Order of two Bloch levels at Γ in a rhombohedral lattice with space group R3̄

A particle in the infinite continuum has H = −∇² + V, with

V = −0.5 C₁ − 0.3 C₂
C₁ = cos(x + z) + cos(y − z) + cos(x − y − z)
C₂ = cos(2x − y + 3z) + cos(x − 2y − 3z) + cos(x + y − 3z)

The coordinates are the phases bᵢ·r of the conventional cell's reciprocal basis, so ∇² = ∂x² + ∂x∂y + ∂y² + 0.25∂z², with energies in units of ħ²b₁²/2m. Reciprocal vectors G = (h, j, l) have integer entries with j + l − h divisible by 3, and |G|² = h² + hj + j² + 0.25l².

At Bloch vector k = (0, 0, 0), sector A is odd under (x, y, z) → (y, −x + y, −z). Sector B is even under (y, −x + y, −z). Bound their lowest levels, E_A and E_B, and Δ = E_B − E_A.

Bounds are rounded outwards (lower ones down, upper ones up). Percentages, and bounds on Δ for this V, come from the printed numbers.

Term by term, V ≥ v = −(0.5×3 + 0.3×3) = −2.4.

Sector A has symmetrized waves of kinetic energy 1.25, 2, 2.25, …, of which 15 are needed.

function | kinetic energy t | mean square
f₁ = sin(x + z) − sin(y − z) − sin(x − y − z) | 1.25 | 3/2
f₂ = sin(x − 2z) − sin(y + 2z) − sin(x − y + 2z) | 2 | 3/2
f₃ = sin 3z | 2.25 | 1/2
f₄ = sin(2x − z) − sin(2y + z) − sin(2x − 2y + z) | 4.25 | 3/2
f₅ = sin(2x + 2z) − sin(2y − 2z) − sin(2x − 2y − 2z) | 5 | 3/2
f₆ = sin(x + 4z) − sin(y − 4z) − sin(x − y − 4z) | 5 | 3/2
f₇ = sin(2x − y + 3z) − sin(x − 2y − 3z) − sin(x + y − 3z) | 5.25 | 3/2
f₈ = sin(2x − y − 3z) − sin(x − 2y + 3z) − sin(x + y + 3z) | 5.25 | 3/2
f₉ = sin(3x − y + z) − sin(2x − 3y − z) − sin(x + 2y − z) | 7.25 | 3/2
f₁₀ = sin(x − 5z) − sin(y + 5z) − sin(x − y + 5z) | 7.25 | 3/2
f₁₁ = sin(3x − 2y + 2z) − sin(2x + y − 2z) − sin(x − 3y − 2z) | 8 | 3/2
f₁₂ = sin(2x − 4z) − sin(2y + 4z) − sin(2x − 2y + 4z) | 8 | 3/2
f₁₃ = sin(2x + 5z) − sin(2y − 5z) − sin(2x − 2y − 5z) | 10.25 | 3/2
f₁₄ = sin(3x − y + 4z) − sin(2x − 3y − 4z) − sin(x + 2y − 4z) | 11 | 3/2
f₁₅ = sin(3x − 2y + 5z) − sin(2x + y − 5z) − sin(x − 3y − 5z) | 13.25 | 3/2

C₁f₁ = −f₂ + (1/2) f₅
C₂f₁ = (1/2) f₂ − (1/2) f₅ + (1/2) f₆ − (1/2) f₁₁ − (1/2) f₁₂ + (1/2) f₁₄
Vf₁ = 0.35 f₂ − 0.1 f₅ − 0.15 f₆ + 0.15 f₁₁ + 0.15 f₁₂ − 0.15 f₁₄
C₁f₂ = −f₁ − (3/2) f₃ + (1/2) f₄ − (1/2) f₇ + (1/2) f₈
C₂f₂ = (1/2) f₁ − (1/2) f₄ + (1/2) f₉ + (1/2) f₁₀ − (1/2) f₁₃ − (1/2) f₁₅
Vf₂ = 0.35 f₁ + 0.75 f₃ − 0.1 f₄ + 0.25 f₇ − 0.25 f₈ − 0.15 f₉ − 0.15 f₁₀ + 0.15 f₁₃ + 0.15 f₁₅

So f₁ has energy θ = 1.25, and squared couplings (after normalization) w₂ = 0.35² = 0.1225, w₅ = 0.1² = 0.01, w₆ = 0.15² = 0.0225, w₁₁ = 0.15² = 0.0225, w₁₂ = 0.15² = 0.0225 and w₁₄ = 0.15² = 0.0225. Orthogonal to f₁ and f₂, H ≥ t + v ≥ 2.25 − 2.4 = −0.15. So E = −0.24 is a lower bound if the Schur complement of H − E on f₁ and f₂ is nonnegative. Each other function lowers that by at most the product of its couplings over t + v − E, which leaves 3/2 × [[a, b], [b, c]], with
a = 1.49 − 0.0325/2.84 − 0.045/5.84 − 0.0225/8.84 ≥ 1.468
c = 2.24 − 0.1875/0.09 − 0.01/2.09 − 0.125/3.09 − 0.045/5.09 − 0.0225/8.09 − 0.0225/11.09 ≥ 0.097
b = 0.35
As a > 0 and ac ≥ b², E_A ≥ −0.24. From above, f₁ + u f₂ has energy (1.25 + 0.7 u + 2 u²)/(1 + u²), and u = −0.39 gives E_A ≤ 1.12.

Sector B starts at t = 0, 1.25, 2, …, of which ten are needed.

function | t | mean square
g₁ = 1 | 0 | 1
g₂ = cos(x + z) + cos(y − z) + cos(x − y − z) | 1.25 | 3/2
g₃ = cos(x − 2z) + cos(y + 2z) + cos(x − y + 2z) | 2 | 3/2
g₄ = cos(2x − y) + cos(x − 2y) + cos(x + y) | 3 | 3/2
g₅ = cos(2x + 2z) + cos(2y − 2z) + cos(2x − 2y − 2z) | 5 | 3/2
g₆ = cos(x + 4z) + cos(y − 4z) + cos(x − y − 4z) | 5 | 3/2
g₇ = cos(2x − y + 3z) + cos(x − 2y − 3z) + cos(x + y − 3z) | 5.25 | 3/2
g₈ = cos(3x − 2y + 2z) + cos(2x + y − 2z) + cos(x − 3y − 2z) | 8 | 3/2
g₉ = cos(2x − 4z) + cos(2y + 4z) + cos(2x − 2y + 4z) | 8 | 3/2
g₁₀ = cos(3x − y + 4z) + cos(2x − 3y − 4z) + cos(x + 2y − 4z) | 11 | 3/2

C₁g₁ = g₂
C₂g₁ = g₇
Vg₁ = −0.5 g₂ − 0.3 g₇
C₁g₂ = (3/2) g₁ + g₃ + g₄ + (1/2) g₅
C₂g₂ = (1/2) g₃ + (1/2) g₅ + (1/2) g₆ + (1/2) g₈ + (1/2) g₉ + (1/2) g₁₀
Vg₂ = −0.75 g₁ − 0.65 g₃ − 0.5 g₄ − 0.4 g₅ − 0.15 g₆ − 0.15 g₈ − 0.15 g₉ − 0.15 g₁₀

Here θ = 0, and w₂ = 0.5²×(3/2) = 0.375 and w₇ = 0.3²×(3/2) = 0.135. Keeping g₁ and g₂, with E = −0.75 below 2 − 2.4:
a = 0.75 − 0.135/3.6 ≥ 0.712
c = 3 − 0.63375/0.35 − 0.375/1.35 − 0.27375/3.35 − 0.0675/6.35 − 0.03375/9.35 ≥ 0.815
b = −0.75
As a > 0 and ac ≥ b², E_B ≥ −0.75. From above, g₁ + u g₂ has energy (−1.5 u + 1.875 u²)/(1 + 1.5 u²), and u = 0.33 gives E_B ≤ −0.24.

So far −1.87 ≤ Δ ≤ 0, which leaves the order open. Now let P project on a sector's n functions of least kinetic energy, listed above or not. Ritz's upper bound ignores the rest. Schur's lower bound keeps the couplings to them, but lowers V to −2.4 among them. Aronszajn's lowers W = V + 2.4 ≥ 0 to WP(PWP)⁻¹PW, and also bounds the second level, which Temple's inequality needs.

sector | n | Ritz (upper) | Schur | Aronszajn | Temple | (upper − best lower)/splitting | time
A | 1 | 1.25 | −0.48 | −0.43 | no bound | 121% | 3 ms
A | 3 | 1.09 | 0.55 | 0.58 | no bound | 37% | 4 ms
A | 7 | 1.073 | 1.039 | 1.042 | 0.904 | 2.2% | 4 ms
A | 17 | 1.0575 | 1.0529 | 1.0530 | 1.0068 | 0.32% | 4 ms
A | 40 | 1.053882 | 1.053857 | 1.053857 | 1.053299 | 0.0018% | 7 ms
B | 1 | 0.00 | −1.43 | −1.29 | no bound | 93% | 4 ms
B | 3 | −0.27 | −0.41 | −0.39 | −2.00 | 8.7% | 4 ms
B | 8 | −0.302 | −0.352 | −0.348 | −0.440 | 3.3% | 4 ms
B | 18 | −0.3313 | −0.3325 | −0.3325 | −0.3396 | 0.087% | 5 ms
B | 41 | −0.332229 | −0.332243 | −0.332243 | −0.332417 | 0.0010% | 7 ms

Hence −1.386125 ≤ Δ ≤ −1.386086, and B is lower. Among all the levels at this k (uncertified), E_B is band 1.

First-order perturbation theory gives Δ = −1.25. Second order gives 1.25 − 0.1225/0.75 − 0.0325/3.75 − 0.045/6.75 − 0.0225/9.75 ≈ 1.0690 for A, which is provably too high, by about 1.1% of |Δ|. For B it gives 0 − 0.375/1.25 − 0.135/5.25 ≈ −0.3257, which is provably too high, by about 0.47% of |Δ|.

With λV in place of V, the two unrounded second-order sums predict Δ ≈ −1.25 − 0.1447 λ².

λ | predicted | certified Δ
−1 | −1.39 | [−1.39, −1.38]
0.25 | −1.26 | [−1.26, −1.25]
0.5 | −1.29 | [−1.29, −1.28]
1 | −1.39 | [−1.39, −1.38]
2 | −1.83 | [−1.76, −1.75]
4 | −3.57 | [−2.81, −2.80]